Freezing one spin at a time: a lower bound for an 11-site piece of the triangular lattice in the attractive Hubbard model

The sites, with one orbital each, lie on a triangular grid:

   1   2   3   4
 5   6       7   8
       9  10
        11

The 16 nearest-neighbour bonds are 1–2–3–4, 5–6, 7–8, 9–10–11, 1–5, 1–6, 2–6, 3–7, 4–7, 4–8, 6–9, 7–10 and 9–11. The Hamiltonian is H = −t Σ hᵢⱼ + Σ εᵢnᵢ + U Σ nᵢ↑nᵢ↓, where hᵢⱼ = Σσ (c†ᵢσ cⱼσ + h.c.) hops along a bond. Here t = 1 and U = −4, so energies are in units of t. The site energy εᵢ is 1 on site 11, and 0 elsewhere.

We bound E₀, the lowest energy of this finite lattice model with 10 electrons, from below using only 11×11 matrices.

Bounds are rounded outwards (lower ones down, upper ones up), unless marked “about”. Gaps and percentages come from the printed numbers.

The one-electron levels are −3.015, −2.513, −1.747, −0.516, 0.236, 0.479, 1, 1.309, 1.594, 1.969 and 2.204, so 10 free electrons close a shell below a gap of 0.243. Minimizing the one-body part and the interaction separately gives about −35.11. From above, the best determinant found gives −26.330 and a Lanczos vector of spin 0 over 213,444 determinants gives E₀ ≤ −27.754, a correlation energy of 1.424.

Every multiplet has a state with five electrons of each spin. Write H = H↑ + H↓, where H↑ has the up spins' one-body terms and half of the interaction. The down electrons don't move in H↑ (a Falicov–Kimball model), so its minimum is found by freezing them on five sites, lowering those by 2, and filling the lowest five levels. H↓ has the same minimum. There are 462 patterns, in 236 symmetry classes, and all were bounded in interval arithmetic in <0.01 s. These are the lowest eight and the highest two. A bond is cut if just one of its ends holds a frozen electron.

frozen on | equivalent patterns | bonds cut | moving electrons there | energy ≥
{2, 3, 5, 8, 9} | 2 | 11 | 3.88 | −14.3651
{2, 4, 5, 9, 10} | 2 | 12 | 3.93 | −14.3057
{2, 5, 7, 8, 9} | 2 | 12 | 3.91 | −14.2592
{2, 5, 8, 9, 10} | 2 | 11 | 3.82 | −14.2176
{2, 4, 5, 7, 9} | 2 | 13 | 3.98 | −14.2003
{2, 5, 7, 9, 10} | 2 | 11 | 3.87 | −14.1949
{3, 5, 6, 8, 9} | 2 | 10 | 3.80 | −14.1121
{1, 3, 5, 8, 9} | 2 | 11 | 3.89 | −14.0849
{1, 4, 6, 9, 11} | 2 | 9 | 3.22 | −12.8188
{1, 6, 9, 10, 11} | 2 | 5 | 3.45 | −12.8031

With {2, 3, 5, 8, 9} frozen, the filled levels are −4.113, −3.433, −2.952, −2.381 and −1.486, and the next is −0.292. Before rounding, the filled levels add up to the table's first energy, so E₀ ≥ 2×(−14.3651) = −28.7302. That closes 87% of the distance from −35.11 to the upper bound and leaves 69% of the correlation energy.

Nothing yet makes the frozen and the moving electrons share one density, as the two spins do at Sᶻ = 0 in any multiplet. Adding Σ wᵢ(nᵢ↑ − nᵢ↓) to H↑ and subtracting it from H↓ leaves H unchanged, and keeps the halves mirror images. A moving electron now pays wᵢ and a frozen one −wᵢ. The table gives mean densities per spin and site for the pattern above, each rounded on its own, and tuned values of w, with w₁ = 0.

equivalent sites | frozen | moving | trial state | w
1, 4 | 0 | 0.19 | 0.30 | 0
2, 3 | 1 | 0.76 | 0.57 | −0.37
5, 8 | 1 | 0.83 | 0.67 | −0.46
6, 7 | 0 | 0.23 | 0.36 | 0.11
9, 10 | 1/2 | 0.44 | 0.56 | −0.22
11 | 0 | 0.10 | 0.09 | 0.62

lowest patterns now | bonds cut | filled levels' sum ≥ | Σw over the pattern | energy ≥
{2, 4, 5, 9, 10} | 12 | −15.3888 | −1.27 | −14.1188
{2, 4, 5, 7, 9} | 13 | −15.0567 | −0.94 | −14.1167
{2, 5, 7, 9, 10} | 11 | −15.2749 | −1.16 | −14.1149
{3, 5, 6, 8, 11} | 11 | −14.6739 | −0.56 | −14.1139
{3, 5, 6, 7, 11} | 11 | −14.1016 | 0.01 | −14.1116
{5, 6, 7, 8, 11} | 10 | −14.1908 | −0.08 | −14.1108

So E₀ ≥ 2×(−14.1188) = −28.2376, and the gap shrinks by 50%, to 34% of the correlation energy. For other U and electron numbers N the same steps give:

U | N | a lowest pattern at w = 0 | bonds cut | E₀ ≥ | with tuned w | E₀ ≤ (determinant)
0.5 | 10 | {1, 4, 6, 7, 11} | 12 | −14.269 | −14.011 | −13.912
2 | 10 | {1, 4, 6, 7, 11} | 12 | −12.191 | −11.424 | −10.459
4 | 10 | {2, 4, 5, 7, 11} | 12 | −10.158 | −9.257 | −7.034
8 | 10 | {2, 4, 5, 7, 11} | 12 | −7.908 | −6.874 | −4.119
16 | 10 | {2, 4, 5, 6, 11} | 10 | −5.976 | −4.928 | −2.470
−4 | 4 | {6, 7} | 8 | −14.658 | −14.079 | −13.121
−4 | 6 | {1, 7, 9} | 10 | −20.311 | −19.934 | −18.339
−4 | 8 | {2, 5, 7, 9} | 12 | −24.931 | −24.642 | −22.627
−4 | 12 | {2, 3, 5, 8, 9, 10} | 12 | −32.401 | −31.463 | −30.095
−4 | 14 | {1, 2, 3, 5, 8, 9, 10} | 11 | −34.803 | −34.197 | −32.930
−4 | 16 | {1, 2, 3, 4, 5, 8, 9, 10} | 10 | −37.131 | −36.658 | −35.739